The ³K terms of f⁴ with contact repulsion: a test of Hund's first rule by pair counting

Four spin-½ fermions occupy the 14 states of one l = 3 shell, without spin–orbit coupling. With n_λ the number of pairs of orbital angular momentum λ,
H = 100 n₀ + 27 n₂ + 18 n₄ + 23 n₆,
scaled and rounded from a contact repulsion. Bound E, the lowest of the two ³K terms, and compare it with the term that Hund's rules pick.

Bounds are rounded outwards (lower ones down, upper ones up). Gaps and percentages come from the printed numbers.

Hund's term ⁵I occurs once and contains the determinant with m = 3, 2, 1, 0 up. That has n₁ = 3/7, n₃ = 5/3 and n₅ = 82/21, so E(⁵I) = 0.

Minimizing ⟨H⟩ over mean n_λ ≥ 0, under conditions that every state obeys, bounds E from below. Of the 6 pairs, spin 1 makes Y = n₁ + n₃ + n₅ = S(S + 1)/2 + 3·4·2/8 = 4 triplets. L = 7 fixes X = 2 n₁ + 6 n₂ + 12 n₃ + 20 n₄ + 30 n₅ + 42 n₆ at 56 + 4·2·12 = 152. So E ≥ 36.0, at n₃ = 4/9, n₄ = 2 and n₅ = 32/9. The squares of the charge and spin multipoles of rank k ≤ 6 can't be negative: G_k = 4 + 2 Σ R_k n_λ ≥ 0 and G′_k = 12 + 2 (Σ_(λ odd) − 3 Σ_(λ even)) R_k n_λ ≥ 0, with the 6j symbol R_k = 7(−1)^λ{3 3 λ; 3 3 k}. With v particles unpaired (the seniority), the quasi-spin Casimir gives n₀ = (4 − v)(12 − v)/28. Only v = 4 occurs here, so n₀ = 0.

Each step imposes the violated condition that raises the bound most.
1. G₂ = 4 + (60 n₀ + 45 n₁ + 19 n₂ − 10 n₃ − 30 n₄ − 25 n₅ + 25 n₆)/30 is −10/9 there. Imposing G₂ ≥ 0 gives E ≥ 36.9, at n₁ = 3/7, n₄ = 20/11, n₅ = 25/7 and n₆ = 2/11.
Now all 12 hold. The linear program's multipliers give a certificate, in which no term after the first is negative in this sector. Using Σ n_λ = 6,
H = 406/11 + (882/11) n₀ + (92/11) n₂ + (15/11) n₃ + (15/11) G₂ − (213/11) (Y − 4) + (5/44) (X − 152) ≥ 406/11.

The best ³K vector in 4 determinants, with n_λ ≈ 0, 0.49, 0.08, 0.67, 1.06, 2.84, 0.86, gives E ≤ 41.1. Its excess of 4.2 over 36.9 comes from the certificate's terms (multiplier times value in the unrounded state), led by (15/11)·1.85 for G₂ (60%), (15/11)·0.672 for n₃ (22%) and (92/11)·0.0842 for n₂ (17%). The other 1% is rounding. The linear program (2 ms) leaves a gap of 10% of 41.1, that vector's distance to ⁵I. For O cubic in the fermion operators, O†O + OO† ≥ 0 has no three-body part. These T1 and T2 conditions (80 ms) raise the bound to 39.2 (gap 4.6%).
So 39.2 ≤ E − E(⁵I) ≤ 41.1, with the lower bound from the run with T1 and T2, whose own certificate isn't printed. The ³K terms obey Hund's first rule, as the sum rules already show.

Lower and upper bounds on the lowest term of each of these types, measured from ⁵I:
term | how many | linear program | + T1, T2 | at most
³P | 3 | 36.0 | 36.0 | 36.6
³D | 2 | 36.0 | 36.0 | 40.8
³F | 4 | 36.0 | 36.0 | 38.7
³G | 3 | 36.0 | 36.0 | 37.8
³H | 4 | 36.0 | 36.6 | 39.6
³I | 2 | 36.0 | 37.8 | 40.8
³K | 2 | 36.9 | 39.2 | 41.1
³L | 1 | 38.7 | 40.8 | 42.6
³M | 1 | 41.9 | 43.9 | 44.7